A donor in a parabolic dot and a tilted magnetic field

The dot has frequency 1 along an axis at sin²θ = 0.64 to z, and 4 across it, and B = 1 lies along z. In effective atomic units and without spin, H = ½(p + A)² + 3.2x² + 8y² + 5.3z² − 7.2xz − 1/r, with A = (−½y, ½x, 0). Enclose E, the lowest level with odd parity under inversion, in the 3D continuum.

Bounds, including intermediate ones, are rounded outwards (lower ones down, upper ones up), and each ε up to which W ≥ 0 is proved is rounded down. Gaps and percentages come from the printed numbers.

Expanded, H = H₀ − 1/r with H₀ = ½p² + 3.325x² + 8.125y² + 5.3z² − 7.2xz + ½L_z. Its normal modes have Ω⁶ − 34Ω⁴ + 298.6Ω² − 256 = 0, or Ω = 0.9793, 3.751 and 4.356, with one quantum of 0.9793 for the odd parity. So its spectrum in the sector starts at E₀ ≈ 5.522.

By the diamagnetic inequality, 0.185(p + A)² − 1/r ≥ −0.5/0.37. The rest of H is at least 4.376, so E ≥ 3.024. Giving 0.095p² to the attraction puts its level n = 2 at −0.125/0.19. Then H₀ − 0.095p² has Ω⁶ − 27.635Ω⁴ + 195.8675Ω² − 130.2841 = 0, or Ω = 0.8605, 3.352 and 3.957, with one quantum of 0.8605 for the odd parity, so it's at least 4.945. Together, E ≥ 4.287. From above, the trial function r e^(−λr) with nℓ, m = 2p, −1 has ⟨H⟩ = 0.5λ² − 0.5λ − 0.5 + 42.3/λ², and λ = 3.2 gives E ≤ 7.151.

To prove E ≥ ε, show that H − ε has no negative eigenvalue. For a share t of the kinetic energy, write H − ε = [t(p² + λ²)/2 − 1/r] + W. The bracket is diagonal in the Sturmians, which are Coulomb functions with the common exponent λ and ⟨1/r⟩ = 1. Its entries are tλn − 1, with n = radial nodes + ℓ + 1, so only the first few are negative. If W ≥ 0, then W ≥ WP(PWP)⁻¹PW for any projector P (Aronszajn), and with P on a few Sturmians that leaves a finite matrix.

Now P takes all Sturmians with n ≤ N. The upper bound is Rayleigh–Ritz's in the same shells, with its own λ, and both are checked in interval arithmetic.
N | functions | λ | t | lower | upper | gap/binding | seconds, given λ
2 | 3 | 3.5 | 0.121 | 4.42 | 5.9 | 1.5 | 0.02
3 | 6 | 4.5 | 0.083 | 4.43 | 5.48 | 1.0 | 0.02
4 | 16 | 4 | 0.095 | 4.481 | 4.87 | 0.39 | 0.02
6 | 47 | 4 | 0.0923 | 4.5115 | 4.576 | 0.064 | 0.05
8 | 104 | 5 | 0.06513 | 4.5171 | 4.534 | 0.017 | 0.2
11 | 250 | 6 | 0.04795 | 4.51919 | 4.5211 | 0.0019 | 0.7
14 | 511 | 6 | 0.04795 | 4.519419 | 4.519492 | 7.3e-5 | 4
With E₀ ≈ 5.5222831, the binding energy obeys 1.002791 ≤ E₀ − E ≤ 1.002865, and relative gaps use its lower end. The earlier lower bounds fall short of the best upper one by 149% (diamagnetic inequality) and 23% (shared kinetic energy). For a host like GaAs (mass 0.067, permittivity 12.5) the energy unit is 11.7 meV, so this level lies about 11.7 meV below E₀ at 6.75 T.

Keeping only the lowest angular momenta, at N = 11 and the same λ, with t searched afresh:
max ℓ | its weight in ψ at N = 14 (uncertified) | lower | upper
1 | 0.8183 | 4.434 | 5.36
3 | 0.1548 | 4.507 | 4.70
5 | 0.0231 | 4.5175 | 4.557
7 | 0.0033 | 4.51901 | 4.5268

At N = 11 and λ = 6, a small t leaves more Sturmians with tλn < 1, and a large t makes W ≥ 0 fail sooner:
t | 1/(tλ) | W ≥ 0 is proved up to ε = | lower
0.005 | 33.3 | 5.417 | none found
0.01 | 16.7 | 5.313 | none found
0.03 | 5.56 | 4.895 | 4.483
0.04795 | 3.48 | 4.5194 | 4.51919
0.095 | 1.75 | 3.531 | 3.531

The best Ritz function's moments (uncertified), with the first trial's in brackets, are ⟨1/r⟩ ≈ 1.07 (1.60), ⟨x²⟩ ≈ 0.773 (0.293), ⟨y²⟩ ≈ 0.123 (0.293), ⟨z²⟩ ≈ 0.485 (0.146), ⟨xz⟩ ≈ 0.488 (0) and ⟨L_z⟩ ≈ −0.399 (−1.00).

Other levels, bounded the same way:
sector | level | lower | upper | level − E ≥ | ≤
even ℓ | 1 | 2.5534 | 2.5535 | −1.9661 | −1.9659

Varying a factor on the confining frequencies:
factor | E₀ | binding at least | at most
0.3 | 1.731 | 0.6319 | 0.6327
0.7 | 3.882 | 0.8576 | 0.8589
1 | 5.522 | 1.0027 | 1.0029
1.4 | 7.716 | 1.1668 | 1.1694